Cutting the anion of teropyrene into fragments: lower bounds in the Hubbard model

The neutral parent is C₃₆H₁₈, with the SMILES c1cc2ccc3c4ccc5c6ccc7cccc8ccc(c9ccc(c%10ccc(c1)c2c3%10)c4c59)c6c78. Its 36 carbons, numbered in that order, have one π orbital each, and the 45 bonds are 1–2–…–30, 31–32, 33–34, 35–36, 1–30, 3–31, 6–32, 7–33, 10–34, 11–35, 14–36, 18–36, 21–35, 22–34, 25–33, 26–32 and 29–31. The Hamiltonian is H = −t Σ hᵢⱼ + U Σ nᵢ↑nᵢ↓, where hᵢⱼ = Σσ (c†ᵢσ cⱼσ + h.c.) hops along a bond. Here t = 1 and U = 3, so energies are in units of t.

We bound E₀, the lowest energy of this finite lattice model with 37 π electrons, using interacting pieces of at most six atoms.

Bounds are rounded outwards (lower ones down, upper ones up), unless marked “about”. Gaps and percentages come from the printed numbers.

From above, the best determinant found gives −23.734 and a matrix-product state of bond dimension 300 gives E₀ ≤ −27.799, with a hopping energy of −46.4. For a lower bound, put xᵢ = nᵢ − 1 and qᵢ = xᵢ²/2. Since Σxᵢ = 1, the on-site terms equal 3Σqᵢ + 1.5, and any multiple μ(Σxᵢ − 1) can be subtracted. If H is cut into pieces, E₀ is at least the sum of their lowest eigenvalues, each taken over all electron numbers N and spins S (Anderson's bound).

Start with the hexagons. Each term is shared equally among those of the 10 pieces that contain it. Here μ = 1.2, which leaves a constant of 2.7. Like pieces share a row.

piece | how many | N, S | energy ≥
−(h₁₂ + h₁,₃₀ + h₂₃ + h₂₉,₃₀) − 0.5(h₃,₃₁ + h₂₉,₃₁) + 3(q₁ + q₂ + q₃₀) + 1.5(q₃ + q₂₉) + q₃₁ − 1.2(x₁ + x₂ + x₃₀) − 0.6(x₃ + x₂₉) − 0.4x₃₁ | 2 | 7, 1/2 | −4.167
−(h₃₄ + h₄₅ + h₅₆) − 0.5(h₃,₃₁ + h₆,₃₂ + h₃₁,₃₂) + 1.5(q₃ + q₆) + 3(q₄ + q₅) + q₃₁ + q₃₂ − 0.6(x₃ + x₆) − 1.2(x₄ + x₅) − 0.4(x₃₁ + x₃₂) | 6 | 6, 0 | −3.859
−(h₆₇ + h₂₅,₂₆) − 0.5(h₆,₃₂ + h₇,₃₃ + h₂₅,₃₃ + h₂₆,₃₂) + 1.5(q₆ + q₇ + q₂₅ + q₂₆) + q₃₂ + q₃₃ − 0.6(x₆ + x₇ + x₂₅ + x₂₆) − 0.4(x₃₂ + x₃₃) | 2 | 7, 1/2 | −3.802

So E₀ ≥ 2.7 − 2×4.167 − 6×3.859 − 2×3.802 = −36.392. The pieces' ground states disagree: ⟨h₃,₃₁⟩ is 0.77 in {1, 2, 3, 29, 30, 31} but 0.96 in {3, 4, 5, 6, 31, 32} (the symmetry-averaged trial state has 0.99), and ⟨q₆⟩ is 0.172 in {3, 4, 5, 6, 31, 32} but 0.192 in {6, 7, 25, 26, 32, 33} (the trial state has 0.170). Moving a little of a term to the piece where it contributes the higher energy raises the sum.

The next table tunes the shares, then adds a free-electron piece that spans the whole graph (its minimum is −Σ|one-electron levels|), and then lets overlapping pieces trade terms Sᵢ·Sⱼ, xᵢxⱼ and longer hops that cancel in the sum. Each entry has its own tuned μ.

pieces | how many | atoms in each | equal | tuned | free piece | trades | gap/hopping energy | seconds
bonds | 45 | 2 | −63.59 | −63.32 | −43.23 | −43.23 | 33% | 3.2
stars (an atom and its neighbours) | 36 | 3–4 | −37.41 | −33.87 | −33.87 | −33.65 | 13% | 4.9
connected triples | 72 | 3 | −42.99 | −40.54 | −37.25 | −36.96 | 20% | 9.8
hexagons | 10 | 6 | −36.20 | −36.05 | −34.24 | −33.89 | 13% | 20
connected sets of four | 136 | 4 | −43.01 | −33.32 | −33.32 | −32.27 | 9.6% | 64
bonds with all their neighbours | 45 | 4–6 | −37.16 | −32.72 | −32.71 | −30.80 | 6.5% | 88

For the bonds with all their neighbours, the three steps remove 47%, 0.1% and 20% of the equal shares' gap. The stars end above the hexagons, although the latter have up to six atoms. Without the free piece, the tuned bonds do worse than simply dropping U, which gives about −51.48.

Here is a whole certificate on the stars, with the shares from the column “tuned” rounded. Here μ = 0.2, which leaves a constant of 1.7. Copies are images under the symmetries of H. A piece's slack is its mean in the symmetry-averaged trial state less its bound.

piece | copies | N, S | energy ≥ | slack
−0.3(h₁₂ + h₂₃) + 0.1q₁ + 2q₂ − 0.1q₃ | 4 | 2, 0 or 4, 0 | −0.490 | 0.113
−0.7(h₁₂ + h₁,₃₀) + 2.8q₁ + 0.6(q₂ + q₃₀) − 0.2(x₁ + x₂ + x₃₀) | 2 | 4, 0 | −1.260 | 0.181
−0.7(h₂₃ + h₃₄) − 0.6h₃,₃₁ + 0.4q₂ + 3.2q₃ + 0.1q₄ − 0.1q₃₁ − 0.2x₃ | 4 | 5, 1/2 | −1.614 | 0.240
−0.3h₃₄ − 0.4h₄₅ − 0.1q₃ + 2.2q₄ + 0.4q₅ − 0.2x₄ | 4 | 4, 0 | −0.561 | 0.123
−0.4(h₃,₃₁ + h₂₉,₃₁) − 0.5h₃₁,₃₂ + 3.1q₃₁ − 0.2x₃₁ | 2 | tie, 2 to 6 electrons | −0.927 | 0.192
−0.6h₄₅ − 0.4h₅₆ + 0.7q₄ + 2.5q₅ − 0.1q₆ − 0.2x₅ | 4 | 4, 0 | −0.862 | 0.141
−0.6h₅₆ − 0.5(h₆₇ + h₆,₃₂) + 0.1q₅ + 3.1q₆ − 0.2x₆ | 4 | tie, 3 to 5 electrons | −1.226 | 0.234
−0.5(h₆₇ + h₇,₃₃) − 0.6h₇₈ + 3.1q₇ + 0.2q₈ − 0.2x₇ − 0.1x₈ | 4 | tie, 4 to 6 electrons | −1.234 | 0.235
−0.5(h₆,₃₂ + h₂₆,₃₂ + h₃₁,₃₂) + 0.1q₃₁ + 3q₃₂ − 0.2x₃₂ | 2 | tie, 3 to 5 electrons | −1.130 | 0.199
−0.4h₇₈ − 0.5h₈₉ − 0.1q₇ + 2.3q₈ + 0.5q₉ − 0.1x₈ | 4 | 3, 1/2 | −0.767 | 0.139
−0.5(h₇,₃₃ + h₂₅,₃₃ + h₃₃,₃₄) + 3q₃₃ − 0.2x₃₃ | 2 | tie, 2 to 6 electrons | −1.143 | 0.195

So E₀ ≥ 1.7 − 4×0.490 − 2×1.260 − 4×1.614 − 4×0.561 − 2×0.927 − 4×0.862 − 4×1.226 − 4×1.234 − 2×1.130 − 4×0.767 − 2×1.143 = −34.236. The slacks of all copies add up to 6.434, which is this certificate's gap up to rounding, and 15% of that lies in the piece on {2, 3, 4, 31} and its images. The best entry in the table of all the cuts gives −30.80 ≤ E₀ ≤ −27.799.